Sturmian bounds for H₅⁴⁺ as a piece of the body-centred cubic lattice

Nuclei 1–5, each of charge 1, are fixed at (0,1,1), (1,0,0), (2,1,1), (3,2,0) and (4,3,1), in units of 1.5/√3. An electron in ℝ³, at distances r₁, …, r₅ from them, has H = −½Δ − 1/r₁ − … − 1/r₅ in atomic units. We enclose its ground energy E.

Bounds are rounded outwards (lower ones down, upper ones up), and the ratios Mv/v up for E's lower bound and down for its upper one. Gaps and percentages of −E come from the printed bounds.

The point group is C₁, and no two sites are equivalent. The table gives the distances Rᵢⱼ, the potential of the other charges Zⱼ, and ⟨H⟩ (rounded up) in each nucleus's own 1s orbital. Distances, overlaps and matrices are shown rounded, but used unrounded.
site | to 1 | to 2 | to 3 | to 4 | to 5 | Σ Zⱼ/Rᵢⱼ | 1s energy
1 | 0 | 1.5 | 1.73 | 2.87 | 3.87 | 1.85 | −2.21
2 | 1.5 | 0 | 1.5 | 2.45 | 3.77 | 2.01 | −2.32
3 | 1.73 | 1.5 | 0 | 1.5 | 2.45 | 2.32 | −2.59
4 | 2.87 | 2.45 | 1.5 | 0 | 1.5 | 2.09 | −2.40
5 | 3.87 | 3.77 | 2.45 | 1.5 | 0 | 1.60 | −2.00
Site 3 gives E ≤ −2.59, and merging all 5 units of charge gives E ≥ −12.5.

In the inner product of −½Δ + k²/2, k/rᵢ = Σₙ Pᵢₙ/n, where Pᵢₙ projects on the n² Sturmians of shell n about site i (hydrogen orbitals, all with exponent k). So H ≥ −k²/2 exactly when K = Σ ZᵢPᵢₙ/n is at most k (Birman–Schwinger). Past shell N, replacing 1/n by 1/(N+1) raises K and gives a lower bound on E, while replacing it by 0 gives an upper bound. As Σₙ Pᵢₙ = 1, either leaves a finite matrix.

For N = 1, K ≤ 2.5 + ½Σ ZᵢPᵢ₁, and that sum's nonzero eigenvalues are those of Mᵢⱼ = S(Rᵢⱼ)Zⱼ, with the overlap S(R) = (1+kR)e^(−kR). For a positive v, the top one lies between the least and greatest (Mv)ᵢ/vᵢ (Collatz–Wielandt). At k = 3.1, S(1.5) = 0.054, S(1.73) = 0.030, S(2.45) = 0.0043, S(2.87) = 0.0013 and the rest are under 0.0005. Here are M and a v:
M | 1 | 2 | 3 | 4 | 5 | v | Mv/v
1 | 1 | 0.054 | 0.030 | 0.001 | <0.001 | 1 | 1.086
2 | 0.054 | 1 | 0.054 | 0.004 | <0.001 | 1 | 1.113
3 | 0.030 | 0.054 | 1 | 0.054 | 0.004 | 1 | 1.143
4 | 0.001 | 0.004 | 0.054 | 1 | 0.054 | 1 | 1.114
5 | <0.001 | <0.001 | 0.004 | 0.054 | 1 | 1 | 1.059
So K ≤ 2.5 + 1.143/2 ≤ 3.1, and E ≥ −4.805.
For the upper bound, K ≥ Σ ZᵢPᵢ₁. At k = 1.65, S(1.5) = 0.292, S(1.73) = 0.221, S(2.45) = 0.089, S(2.87) = 0.050, S(3.77) = 0.014 and S(3.87) = 0.012. Here are M and a v:
M | 1 | 2 | 3 | 4 | 5 | v | Mv/v
1 | 1 | 0.292 | 0.221 | 0.050 | 0.012 | 4 | 1.769
2 | 0.292 | 1 | 0.292 | 0.089 | 0.014 | 5 | 1.682
3 | 0.221 | 0.292 | 1 | 0.292 | 0.089 | 6 | 1.679
4 | 0.050 | 0.089 | 0.292 | 1 | 0.292 | 5 | 1.655
5 | 0.012 | 0.014 | 0.089 | 0.292 | 1 | 3 | 1.704
So K reaches 1.655 ≥ 1.65, and E ≤ −1.36125.

More shells, with k tuned, give these bounds in interval arithmetic.
N | functions | tail 5/(N+1) | lower | upper | gap/(−E) | time
1 | 5 | 5/2 | −4.68 | −1.39 | 115% | 60 ms
2 | 25 | 5/3 | −3.29 | −2.05 | 43% | 30 ms
3 | 70 | 5/4 | −3.00 | −2.50 | 17% | 50 ms
4 | 150 | 1 | −2.92 | −2.73 | 6.6% | 90 ms
6 | 455 | 5/7 | −2.887 | −2.850 | 1.3% | 0.5 s
8 | 1020 | 5/9 | −2.881 | −2.866 | 0.52% | 1.9 s
10 | 1925 | 5/11 | −2.8784 | −2.8709 | 0.26% | 7.4 s
From N = 6 to 10 the gap falls like N^−3.1. The upper bound passes site 3's −2.59 by N = 4. An uncertified Ritz calculation in 251 Gaussians gives −2.8756.

A cut only misprices the weight beyond it. Here, uncertified, are the N = 10 trial state's weights ⟨Pᵢₙ⟩ in percent, the Gaussians' ⟨1/rᵢ⟩ = −∂E/∂Zᵢ, and the same derivative of the N = 2 lower bound.
site | n=1 | 2 | 3 | 4 | 5 | 6 | n>6 | ⟨1/rᵢ⟩ | at N=2
1 | 12.3 | 26.6 | 33.0 | 17.6 | 5.5 | 2.1 | 2.9 | 0.659 | 0.981
2 | 20.8 | 33.2 | 28.5 | 10.9 | 3.5 | 1.2 | 1.9 | 0.782 | 1.12
3 | 47.5 | 35.8 | 12.2 | 2.9 | 0.4 | 0.4 | 0.8 | 1.09 | 1.28
4 | 19.3 | 27.8 | 28.9 | 16.5 | 4.1 | 1.3 | 2.1 | 0.742 | 0.940
5 | 2.5 | 8.9 | 21.2 | 27.5 | 20.8 | 10.2 | 8.9 | 0.427 | 0.726
So ⟨−½Δ⟩ ≈ −2.876 + 0.659 + 0.782 + 1.09 + 0.742 + 0.427 ≈ 0.82. Cutting only some sites from 6 shells to 2 drops the lower bound from −2.887 to −3.050 for {5} (5.7% of −E), −2.953 for {1} (2.3%), −2.941 for {4} (1.9%), −2.930 for {2} (1.5%) and −2.900 for {3} (0.45%).

Taking one nucleus away, with the others fixed, releases its repulsion less the rise in E:
removed | N | new E | repulsion lost | net energy released
1 | 13 | [−2.3424, −2.3395] | [1.8503, 1.8504] | [1.311, 1.322]
2 | 8 | [−2.275, −2.263] | [2.0064, 2.0065] | [1.391, 1.411]
3 | 8 | [−2.017, −2.000] | [2.3189, 2.3190] | [1.440, 1.466]
4 | 8 | [−2.301, −2.286] | [2.0897, 2.0898] | [1.497, 1.520]
5 | 8 | [−2.4992, −2.4909] | [1.5980, 1.5981] | [1.210, 1.227]
Losing nucleus 4 provably releases most among these.